The saturation field of a spin-(1, ½, 1) Heisenberg strip with three sites, one triangle and one square per cell

Each cell n ∈ ℤ has spins aₙ, bₙ and cₙ of lengths 1, ½ and 1 (ħ = 1), and

H = H₀ − h Sᶻ_total, with H₀ = Σₙ [aₙ·bₙ + aₙ·cₙ + cₙ·aₙ₊₁ + aₙ·aₙ₊₁ + bₙ·bₙ₊₁].

Bracket h_sat, the least h at which the polarized state is a ground state.

Upper bounds are rounded up.

The polarized state has ⟨H₀⟩ = 1/2 + 3 × 1 + 1/4 = 3.75 per cell. A magnon (one spin lowered by a step) of momentum k costs an eigenvalue of h + T, where the Hermitian matrix T has

T_aa = −4.5 + 2 cos k, T_bb = −2 + cos k, T_cc = −2, T_ab = 0.5√2, T_ac = 1 + e^(−ik), T_bc = 0.

With u = cos k, det(h + T) = h³ + 3uh² − 8.5h² + 2u²h − 16.5uh + 19.5h − 6u² + 19u − 13. This is h(h² − 5.5h + 5) at k = 0 and (h − 2)(h² − 9.5h + 19) at k = π. Over all k, the largest root in h occurs at k = π. Below it a magnon lowers the energy, so h_sat ≥ h₁ = (19 + √57)/4 ≈ 6.637459.

For each spin let ν = s − Sᶻ and β = S⁺/√(2s). Then, summing the quadratic form over sites, H = const + β†(h + T)β + V, with

V = Σₙ [ν(aₙ)ν(bₙ) + ν(aₙ)ν(cₙ) + ν(cₙ)ν(aₙ₊₁) + ν(aₙ)ν(aₙ₊₁) + ν(bₙ)ν(bₙ₊₁) + (h − 4.5) ν(aₙ)(ν(aₙ) − 1)/2 + (h − 2) ν(cₙ)(ν(cₙ) − 1)/2].

Every part is nonnegative at h₁, so h_sat = h₁ exactly.

For comparison, H is the sum of the translates of

K = (1/2) (a₁·b₁ + a₂·b₂) + a₁·c₁ + c₁·a₂ + a₁·a₂ + b₁·b₂ − h[(1/2) (aᶻ₁ + aᶻ₂ + bᶻ₁ + bᶻ₂) + cᶻ₁],

whose polarized state lies below all its states with 1, 2, 3 and 4 magnons beyond h ≈ 6.63746, 5.652, 4.590 and 3.540 respectively (no larger number needs more than the highest of these), so h_sat ≤ 6.63746.

With coupling g on bₙ·bₙ₊₁, the cluster c₁…c₃ confirms each h₁ as h_sat to 0.00001:

g | h₁ | reached at
−1 | (11 + √233)/4 ≈ 6.5661 | k = π
0.25 | (8 + 3√3)/2 ≈ 6.5981 | k = π
0.5 | (17 + √89)/4 ≈ 6.6085 | k = π
1.5 | (21 + √33)/4 ≈ 6.6861 | k = π
2 | (23 + √17)/4 ≈ 6.7808 | k = π
3 | 7.5 | k = π